Which solvable potential comes closest to a power-law potential in five dimensions?

In the continuum in five dimensions, H = −∇² + V(r) (ħ = 1, mass ½), with V(r) = r^(1/4). With n radial nodes, bound the levels (n = 0, ℓ = 0), (n = 1, ℓ = 0), (n = 0, ℓ = 2) and (n = 1, ℓ = 1) by pointwise comparison with solvable potentials. Errors, in brackets, are relative to the kinetic energy.

Bounds are rounded outwards (lower ones down, upper ones up). Errors and the gap come from the printed numbers.

Let U be V plus the centrifugal term. If U − W ≥ c everywhere, min–max puts each level above c plus W's level, and U − W ≤ c puts it below. Each c is proved in interval arithmetic, for rounded parameters. Only some of the forms tried are listed. On each side the last is the best, leaving aside any that barely improves on a simpler one. Errors are measured from the middle of the node count's interval.

For n = 0, ℓ = 0, U = r^(1/4) + 2/r², and a validated node count gives 1.69844 < E < 1.69845, with a kinetic energy near 0.189.
- The Coulomb form, W = s(s − 1)/r² − b/r, has the level −b²/(2n + 2s)². With s = 2 and b = 1.71: W = 2/r² − 1.71/r and U − W ≥ 1.8362, tightest at r ≈ 4.6. Adding −(1.71/4)² ≈ −0.1828 gives E ≥ 1.653 (24%).
- The Pöschl–Teller form, W = α²s(s − 1)/sinh²(αr) − α²b(b + 1) sech²(αr), has the level −α²(b − s − 2n)² if b > s + 2n. With α = 0.15, s = 1.77 and b = 4.6: W = 0.03066525/sinh²(0.15r) − 0.5796 sech²(0.15r) and U − W ≥ 1.87296, tightest at r ≈ 2.9 and 6.7. Adding −(0.15·2.83)² ≈ −0.18020 gives E ≥ 1.6927 (3.0%).
- From below, the search found no gain from moving s away from 2 in the Coulomb form.
- The oscillator form, W = s(s − 1)/r² + b²r², has the level b(4n + 2s + 1). With s = 2 and b = 0.0779: W = 2/r² + 0.00606841r² and U − W ≤ 1.3481, tightest at r ≈ 5.6. Adding 0.0779·5 ≈ 0.3895 gives E ≤ 1.738 (21%).
- The trigonometric Rosen–Morse form, W = s(s − 1)α²/sin²(αr) − bα cot(αr), has the level −b²/(2n + 2s)² + α²(n + s)² inside a wall at π/α. With α = 0.16, s = 2.53 and b = 2.05: W = 0.09909504/sin²(0.16r) − 0.328 cot(0.16r) and U − W ≤ 1.70394, tightest at r ≈ 3.1 and 7.3. Adding 0.4048² − (2.05/5.06)² ≈ −0.00027 gives E ≤ 1.7037 (2.8%).
- From above, the search found no gain from moving s away from 2 in the oscillator form.
The gap is 5.8%. This is how far the two best curves lie from U:
r | 2 | 3.4 | 5.3 | 7.6 | 10
probability inside r | 2% | 15% | 50% | 85% | 98%
Pöschl–Teller, below | 0.0160 | 0.0014 | 0.0022 | 0.0016 | 0.0233
trigonometric Rosen–Morse, above | 0.0264 | 0.0007 | 0.0023 | 0.0001 | 0.0144

For n = 1, ℓ = 0, U = r^(1/4) + 2/r², and a validated node count gives 1.90894 < E < 1.90895, with a kinetic energy near 0.212.
- Coulomb, with s = 2 and b = 2.69: W = 2/r² − 2.69/r and U − W ≥ 2.0103, tightest at r ≈ 6.7. Adding −(2.69/6)² ≈ −0.2010 gives E ≥ 1.809 (47%).
- Pöschl–Teller, with α = 0.11, s = 1.71 and b = 7.17: W = 0.01469061/sinh²(0.11r) − 0.70880469 sech²(0.11r) and U − W ≥ 2.04388, tightest at r ≈ 2.8 and 11. Adding −(0.11·3.46)² ≈ −0.14486 gives E ≥ 1.8990 (4.7%).
- Oscillator, with s = 2 and b = 0.0492: W = 2/r² + 0.00242064r² and U − W ≤ 1.5372, tightest at r ≈ 9.5. Adding 0.0492·9 ≈ 0.4428 gives E ≤ 1.980 (34%).
- Trigonometric Rosen–Morse, with α = 0.12, s = 2.75 and b = 2.72: W = 0.0693/sin²(0.12r) − 0.3264 cot(0.12r) and U − W ≤ 1.8478, tightest at r ≈ 3.1 and 12. Adding 0.45² − (2.72/7.5)² ≈ 0.07097 gives E ≤ 1.9188 (4.6%).

For n = 0, ℓ = 2, U = r^(1/4) + 12/r², and a validated node count gives 1.95532 < E < 1.95533, with a kinetic energy near 0.217.
- Coulomb, with s = 4 and b = 3.69: W = 12/r² − 3.69/r and U − W ≥ 2.1415, tightest at r ≈ 8.6. Adding −(3.69/8)² ≈ −0.2128 gives E ≥ 1.928 (13%).
- Pöschl–Teller, with α = 0.079, s = 3.5 and b = 9.68: W = 0.05460875/sinh²(0.079r) − 0.6452095584 sech²(0.079r) and U − W ≥ 2.19198, tightest at r ≈ 6.5 and 11. Adding −(0.079·6.18)² ≈ −0.23836 gives E ≥ 1.9536 (0.79%).
- Oscillator, with s = 4 and b = 0.0487: W = 12/r² + 0.00237169r² and U − W ≤ 1.5417, tightest at r ≈ 9.6. Adding 0.0487·9 ≈ 0.4383 gives E ≤ 1.980 (11%).
- Trigonometric Rosen–Morse, with α = 0.09, s = 4.93 and b = 4.29: W = 0.15693669/sin²(0.09r) − 0.3861 cot(0.09r) and U − W ≤ 1.94924, tightest at r ≈ 11. Adding 0.4437² − (4.29/9.86)² ≈ 0.00757 gives E ≤ 1.9569 (0.73%).

For n = 1, ℓ = 1, U = r^(1/4) + 6/r², and a validated node count gives 2.00860 < E < 2.00861, with a kinetic energy near 0.223.
- Coulomb, with s = 3 and b = 3.72: W = 6/r² − 3.72/r and U − W ≥ 2.145, tightest at r ≈ 8.7. Adding −(3.72/8)² ≈ −0.2162 gives E ≥ 1.928 (36%).
- Pöschl–Teller, with α = 0.084, s = 2.61 and b = 9.6: W = 0.0296500176/sinh²(0.084r) − 0.71801856 sech²(0.084r) and U − W ≥ 2.17856, tightest at r ≈ 4.2 and 13. Adding −(0.084·4.99)² ≈ −0.17570 gives E ≥ 2.0028 (2.6%).
- Oscillator, with s = 3 and b = 0.0417: W = 6/r² + 0.00173889r² and U − W ≤ 1.6116, tightest at r ≈ 12. Adding 0.0417·11 ≈ 0.4587 gives E ≤ 2.071 (28%).
- Trigonometric Rosen–Morse, with α = 0.094, s = 3.92 and b = 3.82: W = 0.1011403904/sin²(0.094r) − 0.35908 cot(0.094r) and U − W ≤ 1.9506, tightest at r ≈ 4.5 and 14. Adding 0.46248² − (3.82/9.84)² ≈ 0.06318 gives E ≤ 2.0138 (2.3%).

By these comparisons, the step from (n = 1, ℓ = 0) up to (n = 0, ℓ = 2) is between 0.034 and 0.058, which proves their order.